A ring of 10 squares around 1/2 of a flux quantum

A B C ·
D ○ E F
G H I J

A flux f = 1/2 threads the hole ○, and the lettered unit squares are field-free, with Neumann walls. Bound the lowest eigenvalue λ₁ of the continuum magnetic Laplacian.

Bounds, including those on the difference between two levels, are rounded outwards (lower ones down, upper ones up). Gaps and that difference come from the printed bounds.

For an upper bound, let ψ have constant modulus, and let its phase change only across the strips from the hole to the outside: B, D and H of length 1; EF of length 2. They add like resistors, to Σ1/length = 7/2, so λ₁ ≤ π²/(10×7/2) ≤ 0.282.

From below, split ψ into its means on the squares and a remainder, which costs at least π². That gives 1/λ₁ ≤ 1/a + 1/π², where a is the lowest level of the squares' graph Laplacian, with the phase π on GH. Less 0.0978, that matrix has these Gaussian pivots:

square | neighbours | diagonal | pivot
A | B D | 1.9022 | 1.902
B | A C | 1.9022 | 1.376
C | B E | 1.9022 | 1.176
D | A G | 1.9022 | 1.052
E | C F I | 2.9022 | 1.951
F | E J | 1.9022 | 1.390
G | D H | 1.9022 | 0.884
H | G I | 1.9022 | 0.771
I | E H J | 2.9022 | 1.409
J | F I | 1.9022 | 0.00045

All 10 are positive, so a > 0.0978 and λ₁ ≥ 0.0968. On Crouzeix–Raviart triangles of diameter h:

h | edges | Liu's bound | linear Ritz | gap/Ritz | time
1 | 69 | 0.111 | 0.146 | 24% | 10 ms
1/2 | 258 | 0.119 | 0.133 | 11% | 20 ms
1/4 | 996 | 0.1230 | 0.1283 | 4.1% | 50 ms
1/8 | 3912 | 0.1244 | 0.1266 | 1.7% | 0.1 s

Given Liu's bound on a higher level, Lehmann–Goerisch with quartic elements encloses two.

f | graph bound | given | λ₁ | λ₂ | strips' bound
1/12 | 0.00352 | λ₃ ≥ 0.811 | 0.004566 to 0.004568 | 0.4660 to 0.4661 | π²/1260 ≤ 0.00784
1/6 | 0.0139 | λ₃ ≥ 0.863 | 0.01815 to 0.01816 | 0.4155 to 0.4156 | π²/315 ≤ 0.0314
1/4 | 0.0311 | λ₃ ≥ 0.924 | 0.04035 to 0.04037 | 0.3543 to 0.3544 | π²/140 ≤ 0.0705
1/3 | 0.0540 | λ₃ ≥ 0.981 | 0.07016 to 0.07017 | 0.2930 to 0.2931 | 4π²/315 ≤ 0.126
5/12 | 0.0803 | λ₃ ≥ 1.02 | 0.1042 to 0.1043 | 0.2388 to 0.2389 | 5π²/252 ≤ 0.196
1/2 | 0.0968 | λ₃ ≥ 1.03 | 0.1254 to 0.1255 | 0.2107 to 0.2108 | π²/35 ≤ 0.282

At f = 1/2 they avoid crossing by 0.0852 to 0.0854, and the lower quartic state has these probabilities, in percent and uncertified:

 1.0  5.1 11.5    ·
 0.5    ○ 15.3 19.1
 3.3  8.6 15.8 19.8